Hydrogen at the focus of a hard spheroid

Let r₁ and r₂ be the distances from z = −2 and z = 2 on the axis. An electron is kept to r₁ + r₂ < 6, with ψ = 0 on the boundary and H = −½∇² − 1/r₂, in atomic units. Enclose E, the lowest level with L_z = 0, in the 3D continuum.

Bounds are rounded outwards (lower ones down, upper ones up), as are the least and greatest ratios before they are added. Gaps come from the printed numbers.

Removing the wall gives E ≥ −1/2. The ball of radius 1 about the nucleus fits inside, so a local-energy bound in it gives E ≤ 2.374. The ball of radius 5 contains the cavity, so a local-energy bound in it gives E ≥ −0.4965.

With ξ, η = (r₁ ± r₂)/4 and ψ = f(ξ)g(η), 2r₁r₂(H − ε)ψ/ψ = α(ξ) + β(η), where
  αf = (1 − ξ²)f″ − 2ξf′ − (8εξ² + 4ξ)f,
  βg = (η² − 1)g″ + 2ηg′ + (8εη² − 4η)g.
For positive f and g that vanish at the wall, min α + min β ≥ 0 proves E ≥ ε, and max α + max β ≤ 0 proves E ≤ ε, since (H − ε)ψ/ψ then has one sign (Barta). Put ξ = 1 + ½t in f and η = 1 − 2t in g, with derivatives in t from now on. When a quotient's numerator and denominator are expanded in t^j(1 − t)^(n − j), it is a weighted mean of the ratios of their coefficients.

At ε = 0.07:
  αf = −(4t + t²)f″ − (4 + 2t)f′ − (4.56 + 2.56t + 0.14t²)f, and a finite α needs f″(1) = −(6/5)f′(1),
  f = (1 − t)(130 − 66t + 12t² − t³) = 130 − 196t + 78t² − 13t³ + t⁴,
  α = (191.2 − 103.84t + 24.04t² + 3.08t³ + 0.88t⁴ + 0.14t⁵)/(130 − 66t + 12t² − t³),
  with ratios 191.2/130 ≈ 1.471, 852.16/584 ≈ 1.459, 1520.68/1048 ≈ 1.451, 1364.16/939 ≈ 1.453, 619.8/420 ≈ 1.476, 115.5/75 ≈ 1.540.
  βg = −(t − t²)g″ − (1 − 2t)g′ − (3.44 − 5.76t − 2.24t²)g,
  g = 23 − 46t + 33t² − 10t³ + t⁴,
  β = (−33.12 + 66.72t − 38.96t² − 14.56t³ + 32.88t⁴ − 16.64t⁵ + 2.24t⁶)/(23 − 46t + 33t² − 10t³ + t⁴),
  with ratios −33.12/23 ≈ −1.440, −132/92 ≈ −1.435, −202.16/148 ≈ −1.366, −165.6/122 ≈ −1.357, −74.16/54 ≈ −1.373, −15.52/12 ≈ −1.293, −1.44/1 ≈ −1.440.
Since 1.45 − 1.44 > 0, E ≥ 0.07.

At ε = 0.09:
  αf = −(4t + t²)f″ − (4 + 2t)f′ − (4.72 + 2.72t + 0.18t²)f,
  f = (1 − t)(26 − 13t + 2t²) = 26 − 39t + 15t² − 2t³,
  α = (33.28 − 15.36t − 2.76t² − 3.1t³ − 0.36t⁴)/(26 − 13t + 2t²),
  with ratios 33.28/26 ≈ 1.280, 117.76/91 ≈ 1.294, 150.84/119 ≈ 1.268, 78.42/69 ≈ 1.137, 11.7/15 ≈ 0.780.
  βg = −(t − t²)g″ − (1 − 2t)g′ − (3.28 − 5.12t − 2.88t²)g,
  g = 94 − 184t + 125t² − 33t³ + 2t⁴,
  β = (−124.32 + 216.8t − 34.36t² − 209.68t³ + 224.48t⁴ − 84.8t⁵ + 5.76t⁶)/(94 − 184t + 125t² − 33t³ + 2t⁴),
  with ratios −124.32/94 ≈ −1.323, −529.12/380 ≈ −1.392, −815.16/615 ≈ −1.325, −665.52/507 ≈ −1.313, −307.52/223 ≈ −1.379, −64.24/49 ≈ −1.311, −6.12/4 ≈ −1.530.
Since 1.30 − 1.31 < 0, E ≤ 0.09.

Polynomials fitted to flatten α and β do better, and are checked exactly. Numerical solutions guide the fits and each ε. The ranges are taken at ε ≈ E, and gaps are relative to the rise 0.577 above the free level. Degree 2 gave no enclosure.
degree | range of α | range of β | lower | upper | relative gap | seconds
3 | 0.12 | 0.048 | 0.043 | 0.092 | 0.085 | 0.2
4 | 1.1e-4 | 0.0091 | 0.0765 | 0.0783 | 0.0031 | 0.1
6 | 9.6e-7 | 5.9e-6 | 0.0771641 | 0.0771654 | 2.3e-6 | 0.1
8 | 2.4e-10 | 7.9e-8 | 0.077164781 | 0.077164796 | 2.6e-8 | 0.2
α and β approach the separation constants 1.393 and −1.393 (uncertified).

Varying the wall's ξ:
wall's ξ | lower | upper
1.35 | 0.53083 | 0.53084
1.5 | 0.07716 | 0.07717
1.7 | −0.21912 | −0.21911
1.9 | −0.35721 | −0.35720